How small can W¹⁵⁺ be?

The tungsten ion W¹⁵⁺ has 59 electrons and a fixed nucleus, with H = Σᵢ(−½∇ᵢ² − 74/rᵢ) + W (continuum, nonrelativistic, atomic units), where W sums 1/rᵢⱼ over 1711 pairs. What do bounds on energies prove about ⟨Σrᵢ⟩, ⟨Σrᵢ²⟩ and ⟨Σ1/rᵢ²⟩ in an exact ground state, of energy E?

Bounds are rounded outwards (lower ones down, upper ones up), as are the two percentages that pin ⟨Σ1/rᵢ²⟩. The gap and percentages come from the printed numbers.

The Hartree–Fock determinant [Kr] 4d¹⁰ 4f¹³ ²F° gives E ≤ −15212. So for an observable A and any number t, a lower bound L on H + tA gives, in the ground state, t⟨A⟩ ≥ L − E ≥ L + 15212. Smearing the 59 electrons to Gaussians of width s lowers their repulsion, and their difference from a screening charge (charges q shaped like exp(−r²/a²)) has a positive Coulomb energy. Dropping that square gives Onsager's inequality W ≥ Σᵢu(rᵢ) − D, with u(r) = maxₛ[Σq erf(r/√(a² + s²))/r − 1/(√(2π)s)] and D = ΣΣqq′/√(π(a² + a′²)). That leaves independent electrons, whose lowest levels we add up. At t = 0, (q, a) = (1.8, 0.02), (6, 0.058), (16.6, 0.15), (34.4, 0.43) gives D ≤ 5377.23 (the unrounded sum of self-energies near 64.6, 248, 733, 1098 and cross terms near 199, 223, 162, 699, 537, 1415). At a few radii, with one term for each Gaussian and the smeared electron's self-energy last, adding the terms as rounded:

r | best s | u(r) | screened charge 74 − ru
0.01 | 0.014 | 79 + 112 + 124 + 90 − 28 = 377 | 70.2
0.02 | 0.016 | 66 + 109 + 123 + 90 − 25 = 363 | 66.7
0.05 | 0.025 | 35.0 + 88.5 + 118.9 + 89.7 − 16.0 = 316.1 | 58.2
0.1 | 0.039 | 18.0 + 57.4 + 106.0 + 88.3 − 10.2 = 259.5 | 48.1
0.2 | 0.066 | 9.0 + 30.0 + 76.0 + 83.3 − 6.0 = 192.3 | 35.5
0.5 | 0.15 | 3.60 + 12.00 + 33.17 + 60.51 − 2.66 = 106.62 | 20.7
1 | 0.35 | 1.80 + 6.00 + 16.60 + 34.03 − 1.14 = 57.29 | 16.7

Lower bounds on the filled levels of −½∇² − 74/r + u are 1s² −2376.59, 2s² −404.17, 2p⁶ −389.33, 3s² −102.58, 3p⁶ −95.42, 3d¹⁰ −81.74, 4s² −30.42, 4p⁶ −27.35, 4d¹⁰ −21.62, 4f¹³ −13.98, so E ≥ −10115.46 − 5377.23 ≥ −15493. That gap, 281 or 1.8% of the upper bound's size, gets divided by t, so t can't be small, while a large t distorts the atom.

The virial theorem puts the kinetic energy at T ≤ 15493. Hardy's inequality gives ⟨Σ1/rᵢ²⟩ ≤ 8T ≤ 123944. Filling oscillator shells, 2 × 1.5 + 6 × 2.5 + 12 × 3.5 + 20 × 4.5 + 19 × 5.5 = 254.5, gives ⟨Σrᵢ²⟩ ≥ 254.5²/2T ≥ 2.0. Filling hydrogenic ones gives ⟨Σ1/rᵢ⟩ ≤ 2√((2/2 + 8/8 + 18/18 + 31/32)T) ≤ 496, so ⟨Σrᵢ⟩ ≥ 59²/496 ≥ 7.0. Adding tA to the one-electron potential, and refitting the screening, gives, around the best t:

A | t | L | ⟨A⟩
Σ1/rᵢ² | −0.02 | −16122 | ≤ 45500
Σ1/rᵢ² | −0.05 | −17352 | ≤ 42800
Σ1/rᵢ² | −0.1 | −21402 | ≤ 61900
Σ1/rᵢ² | 0.03 | −14727 | ≥ 16166
Σ1/rᵢ² | 0.07 | −13921 | ≥ 18442
Σ1/rᵢ² | 0.15 | −12738 | ≥ 16493
Σrᵢ | 70 | −14269 | ≥ 13.4
Σrᵢ | 150 | −13035 | ≥ 14.5
Σrᵢ | 300 | −10943 | ≥ 14.2
Σrᵢ² | 100 | −14790 | ≥ 4.2
Σrᵢ² | 200 | −14252 | ≥ 4.8
Σrᵢ² | 500 | −12960 | ≥ 4.5

With the term 200r², (q, a) = (1.5, 0.019), (5, 0.051), (11.3, 0.12), (41, 0.29) gives D ≤ 6471.76 and, per electron, the lower bounds 1s² −2344.30, 2s² −372.47, 2p⁶ −357.42, 3s² −69.70, 3p⁶ −62.75, 3d¹⁰ −49.61, 4s² 18.48, 4p⁶ 21.24, 4d¹⁰ 25.80, 4f¹³ 29.82, so H + tA ≥ −7780.00 − 6471.76 ≥ −14252. Hence ⟨Σrᵢ²⟩ ≥ (−14252 + 15212)/200 ≥ 4.8.

With the term 150r, (q, a) = (1.5, 0.019), (5.5, 0.053), (13.4, 0.13), (38.6, 0.3) gives D ≤ 6526.44 and, per electron, the lower bounds 1s² −2338.87, 2s² −359.03, 2p⁶ −345.39, 3s² −47.28, 3p⁶ −40.97, 3d¹⁰ −29.23, 4s² 43.46, 4p⁶ 46.15, 4d¹⁰ 50.73, 4f¹³ 55.54, so H + tA ≥ −6507.68 − 6526.44 ≥ −13035. Hence ⟨Σrᵢ⟩ ≥ (−13035 + 15212)/150 ≥ 14.5.

The term −0.05/r² lowers the effective l of s states to √(¼ − 0.1) − ½ = −0.11. Then (q, a) = (1.7, 0.017), (6.2, 0.054), (16.5, 0.15), (34.1, 0.42) gives D ≤ 5466.75 and, per electron, the lower bounds 1s² −3097.91, 2s² −475.40, 2p⁶ −406.09, 3s² −117.75, 3p⁶ −98.75, 3d¹⁰ −83.10, 4s² −34.32, 4p⁶ −28.27, 4d¹⁰ −22.04, 4f¹³ −14.18, so H + tA ≥ −11885.16 − 5466.75 ≥ −17352. Hence ⟨Σ1/rᵢ²⟩ ≤ (−17352 + 15212)/(−0.05) ≤ 42800.

For comparison, per electron in the determinant's (not canonical) orbitals:

subshell | ⟨1/r²⟩ | ⟨r⟩ | ⟨r²⟩
1s | 10818 | 0.0205 | 0.000560
2s | 1203 | 0.0864 | 0.00875
2p | 402 | 0.0731 | 0.00647
3s | 270 | 0.219 | 0.0547
3p | 90.0 | 0.209 | 0.0506
3d | 52.1 | 0.184 | 0.0393
4s | 66.3 | 0.486 | 0.266
4p | 21.8 | 0.493 | 0.275
4d | 11.7 | 0.505 | 0.294
4f | 6.31 | 0.536 | 0.341
sum over all 59 | 28517 | 20.1 | 10.4

So ⟨Σ1/rᵢ²⟩, of which 1s supplies 76%, is pinned between 64% and 151% of the determinant's value. The bound on ⟨Σrᵢ⟩ reaches 72% (from T alone, 35%), and that on ⟨Σrᵢ²⟩, of which 4f supplies 43%, reaches 46% (from T alone, 19%). Neither gets an upper bound, since for t < 0 the energy is unbounded below.